Moment hierarchy for the spin-1/2 Heisenberg model on the maple-leaf lattice, J = (−1, 0.5, −0.5)

Spins 1/2 sit on the infinite maple-leaf lattice (3⁴.6). Its 2D cell has six sites (A1 to A6), and A4(0,−1) is A4 shifted by (0,−1) cells. Each cell's 15 bonds form three symmetry classes:
class 1, J₁ = −1: A1–A2, A1–A5, A2–A5, A3–A4, A3–A6, A4–A6 (making triangles)
class 2, J₂ = 0.5: A1–A4(0,−1), A2–A6, A3–A5(−1,0) (making dimers)
class 3, J₃ = −0.5: A1–A3(1,0), A1–A6(0,−1), A2–A3, A2–A4(0,−1), A4–A5(−1,0), A5–A6 (making hexagons)
H = Σ J Sᵢ·Sⱼ counts each bond once, with ħ = 1. Bound the ground-state energy per site, e.

Bounds and proved ranges are rounded outwards (lower ends down, upper ends up), and a tiny safety margin can shift even round values. Gaps and percentages come from the printed numbers.

Let c₁, c₂, c₃ be the means of ⟨S·S⟩ over each class. Then e = −c₁ + 0.25 c₂ − 0.5 c₃. Squares give a first bound. Their four-spin terms cancel by S×S = iS, and an unbonded pair is given its extreme S·S.
Let S be A1's spin, and L₁ the sum over A2, A5, L₂ the spin of A4(0,−1) and L₃ the sum over A3(1,0), A6(0,−1). For U = 1.73 S − 0.5 L₁ + 0.27 L₂ − 0.23 L₃ + iS×(L₁ − 0.55 L₂ + 0.45 L₃) and V = −0.86 + S·(L₁ − 0.55 L₂ + 0.45 L₃),
  0 ≤ U†·U + V² = 2.984275 − 8.91 S·L₁ + 3.1837 S·L₂ − 3.5363 S·L₃ + L₁² − 1.095 L₁·L₂ + 0.905 L₁·L₃ + 0.299775 L₂² − 0.49545 L₂·L₃ + 0.204775 L₃².
On average S·L₁ = 2c₁, S·L₂ = c₂, S·L₃ = 2c₃, L₁² = 1.5 + 2c₁, L₁·L₂ ≥ −0.75 + c₃, L₁·L₃ ≤ 0.75 + c₂, L₂² = 0.75, L₂·L₃ ≥ −0.75 + c₁ and L₃² ≤ 2, so −16.31545 c₁ + 4.0887 c₂ − 8.1676 c₃ ≥ −1118439/160000.
Multiplying by 0.06114 gives e ≥ −0.42739 + R, with the remainder R = −0.00248 c₁ + 0.00002 c₂ − 0.00064 c₃ (rounded away from zero). Since c₁ ≤ 1/4, c₂ ≥ −3/4 and c₃ ≤ 1/4, R ≥ −0.0008. So e ≥ −0.4282.

Any state bounds e from above. These repeat a unit along the given cell vectors, perhaps with commuting or disjoint gates on top, so that interval arithmetic can evaluate them on the infinite lattice.
optimized unit | repeated by | e ≤
six unentangled spins | (1,0) (0,1) | −0.3124
six spins with 15 commuting gates exp(−iθSᶻSᶻ), one a bond, in local axes | (1,0) (0,1) | −0.3124
one 12-site cluster | (1,2) (1,0) | −0.3124
one 12-site cluster joined by two 4-site gates | (1,2) (1,0) | −0.3124

The matrix ⟨P†Q⟩ over any list of operators is positive semidefinite in every state. A ground state averaged over symmetries keeps its energy, so entries can be equated under translations and 6 point operations, and many vanish or coincide by spin symmetries and time reversal. Optimizing over the remaining entries, or moments, is a semidefinite program, whose dual certificate is verified in interval arithmetic. The list is centred on A1, with 1 included, and reach is the sum of an operator's sites' distances from the centre, in bonds. For example, with A1, A2, A4(0,−1) as sites 0 to 2, the matrix's real part, summed over components, includes
P \ Q | S₀ | S₁ | S₂ | iS₀×S₁ | iS₀×S₂
S₀ | 3/4 | c₁ | c₂ | −c₁ | −c₂
S₁ | c₁ | 3/4 | c₃ | c₁ | 0
S₂ | c₂ | c₃ | 3/4 | 0 | c₂
iS₀×S₁ | −c₁ | c₁ | 0 | 3/8 − (1/2)c₁ | (1/2)c₃
iS₀×S₂ | −c₂ | 0 | c₂ | (1/2)c₃ | 3/8 − (1/2)c₂

rung | operators added (how many) | moments | e ≥ | relative gap to −0.3124 | uncertified c₁, c₂, c₃ | seconds
1 | Sᵢ to reach 1 (6) | 8 | −0.9376 | 200% | 0.75, 0.75, 0.75 | <0.1
2 | Sᵢ to reach 3 (30) | 59 | −0.9376 | 200% | 0.75, 0.75, 0.75 | <0.1
3 | Sᵢ·Sⱼ on bonds to reach 3 (21) | 127 | −0.3126 | 0.064% | 0.25, 0.25, 0.25 | <0.1
4 | Sᵢ×Sⱼ on bonds to reach 5 (48) | 527 | −0.3126 | 0.064% | 0.25, 0.25, 0.25 | 0.2
5 | rank-2 SᵢSⱼ on bonds to reach 3 (21) | 527 | −0.3126 | 0.064% | 0.25, 0.25, 0.25 | 0.2
6 | products of spins two steps apart to reach 2 (45) | 1157 | −0.3126 | 0.064% | 0.25, 0.25, 0.25 | 0.6
7 | three-spin products to reach 2 (40) | 1343 | −0.3126 | 0.064% | 0.25, 0.25, 0.25 | 1
8 | Sᵢ·Sⱼ on bonds to reach 4 (27) | 1415 | −0.3126 | 0.064% | 0.25, 0.25, 0.25 | 0.9
Rank 2 is the symmetric traceless part of the tensor product, and pairs two steps apart get all three products. Three-spin products live on connected triples, as Sᵢ(Sⱼ·Sₖ) and Sᵢ·(Sⱼ×Sₖ). The levels of a bond require −c₁ ≥ −0.25, but rungs 1 and 2 have −0.75 and −0.75. Rung 3 has −0.25.

Starting from rung 7's −0.3126, each group of operators is either dropped or extended by one shell, and the extensions' gains were used to choose rung 8:
operators | e ≥ if dropped | next reach (how many) | moments | e ≥ if extended
Sᵢ | −0.3126 | 4 (49) | 1811 | −0.3126
Sᵢ·Sⱼ on bonds | −0.3126 | 4 (27) | 1415 | −0.3126
Sᵢ×Sⱼ on bonds | −0.3126 | 6 (60) | 1587 | −0.3126
rank-2 SᵢSⱼ on bonds | −0.3126 | 4 (27) | 1415 | −0.3126
products of spins two steps apart | −0.3126 | 3 (81) | 1742 | −0.3126
three-spin products | −0.3126 | 3 (100) | 1804 | −0.3126

Rung 3 raises the −0.4282 worked out above to −0.3126, with a separate certificate that isn't printed. So −0.3126 ≤ e ≤ −0.3124. Diagonalizing 18 sites with periods (1,2) (1,−1) gives an uncertified −0.3125. Minimizing and maximizing a mean under rung 7 and e ≤ −0.3124 bounds it too.
symmetry-averaged mean | rung 8, uncertified | best trial state | proved range
c₁ | 0.250 | 0.250 | ≥ 0.249
c₂ | 0.250 | 0.250 | ≥ 0.248
c₃ | 0.250 | 0.250 | ≥ 0.249
S·S on A1–A6 (2 steps) | 0.250 | not run | ≥ 0.248
S·S on A1–A2(1,0) (2 steps) | 0.250 | not run | ≥ 0.248
S·S on A1–A4(1,−1) (3 steps) | 0.250 | not run | ≥ 0.246
S·S on A1–A4 (3 steps) | 0.250 | not run | not run
S·S on A1–A3(1,1) (4 steps) | 0.250 | not run | not run

At other values of the spin S, rung 7 and a state with commuting gates, its repeating unit and angles chosen afresh for each row, give these bounds, beside the rung's uncertified means, all divided by S²:
S | e/S² ≥ | e/S² ≤ | relative gap | c₁ | c₂ | c₃ | S·S on A1–A6
1 | −1.2501 | −1.2499 | 0.016% | 1.00 | 1.00 | 1.00 | 1.00
3/2 | −1.2501 | −1.2499 | 0.016% | 1.00 | 1.00 | 1.00 | 1.00
2 | −1.2501 | −1.2499 | 0.016% | 1.00 | 1.00 | 1.00 | 1.00
5/2 | −1.2501 | −1.2499 | 0.016% | 1.00 | 1.00 | 1.00 | 1.00
3 | −1.2501 | −1.2499 | 0.016% | 1.00 | 1.00 | 1.00 | 1.00